Eight spins with all-to-all anisotropic exchange: bounds from sums of squares

Eight spins ½ in a fully symmetric state have ferromagnetic couplings along x and antiferromagnetic ones along y, in a field (0, 0, 15). On the 9 states of S = 4, with [S_x, S_y] = iS_z,
H = −2 S_x² + 2 S_y² − 15 S_z.
Bound the lowest eigenvalue E.

Bounds are rounded outwards (lower ones down, upper ones up). Gaps and percentages come from the printed numbers, unless stated otherwise.

A coherent state along the unit vector n has ⟨S_x²⟩ = 14 n_x² + 2, so ⟨H⟩ = −28 n_x² + 28 n_y² − 60 n_z. At n = (0, 0, 1), E ≤ −60.00. At the unrounded minimum the curvatures of ⟨H⟩/S are 1.000 and 29.00, so harmonic fluctuations would lower its −60.000 by (√29.00 − √1.000)²/4, to −64.807 (uncertified). With m the projection on the unrounded best n, the states m = 3 and 2 lie 15.0 and 30.0 above m = 4, and |⟨4|H|2⟩| ≈ 10.6. Mixing m ≥ 2 gives E ≤ −63.357 and m ≥ 0 gives E ≤ −63.954.

Berezin–Lieb. H is an integral over coherent-state projectors, which resolve the identity, of a function found by S_x → 5 n_x and S_x² → 5·5.5 n_x² − 2.5. So E is at least that function's minimum on the sphere. The function is −55 n_x² + 55 n_y² − 75 n_z. Adding 55 (n² − 1) and completing squares, E ≥ −55 − 37.5²/55 ≥ −80.57.

Real squares. Adding 2 times the Casimir S_x² + S_y² + S_z² = 20 gives H + 40 = 4 S_y² + 2 S_z² − 15 S_z. Completing each square, E ≥ −40 − 7.5²/2 ≥ −68.13. Equality would need the sharp values S_y = 0 and S_z = 3.75, against ΔS_x ΔS_y ≥ |⟨S_z⟩|/2 = 1.875.

Complex squares are positive too, and bring in the commutators:
A = 0.16 S_x + 0.8 iS_y, A†A = 0.0256 S_x² + 0.64 S_y² − 0.128 S_z,
B = 2.16 S_z − 7.1, B†B = 4.6656 S_z² − 30.672 S_z + 50.41.
With 2.16 times the Casimir,
H + 43.2 = 0.16 S_x² + 4.16 S_y² + 2.16 S_z² − 15 S_z = A†A/0.16 + B†B/2.16 + r S_y² − 7.1²/2.16,
where r = 4.16 − 0.8²/0.16 ≈ 0.16 > 0. So E ≥ −43.2 − 7.1²/2.16 ≥ −66.54.

Diagonalization gives E ≤ −63.99836, which is about 4.00 below the best coherent state's −60.000. Gaps are shares of that 4.00. The ground state's unrounded moments give ⟨A†A/0.16⟩ ≈ 0.72, ⟨B†B/2.16⟩ ≈ 1.7 and ⟨r S_y²⟩ ≈ 0.12. The harmonic estimate is too low by 20%. The best sums of squares of polynomials of degree d in the spin give these bounds, beside the (uncertified) moments of their dual solutions. Each row has its own certificate, which isn't printed, so d = 1 can beat the rounded squares above.
d | operators | E ≥ | gap | ⟨S_x²⟩ | ⟨S_y²⟩ | ⟨S_z²⟩ | ⟨S_z⟩ | time
1 | 4 | −66.48285 | 62% | 8.74 | 0.31 | 10.94 | 3.31 | 30 ms
2 | 9 | −63.99964 | 0.032% | 4.97 | 0.72 | 14.31 | 3.70 | 60 ms
3 | 16 | −63.99837 | 0.00025% | 4.96 | 0.72 | 14.32 | 3.70 | 0.2 s
exact | – | −63.99837 | – | 4.96 | 0.72 | 14.32 | 3.70 | –

For other spins, with the linear terms multiplied by S/4, the energy, that scale and each method's gap are below. The row S = 4 uses the figures above, and the others unrounded ones.
S | E ≤ | scale | Berezin–Lieb | real squares | d = 1 | d = 2
2 | −16.52 | 1.52 | 690% | 165% | 105% | ≤0.01%
4 | −63.99 | 4.00 | 414% | 103% | 62% | 0.032%
8 | −249.75 | 9.76 | 285% | 69% | 42% | 0.073%
16 | −982.88 | 22.4 | 220% | 50% | 32% | 0.13%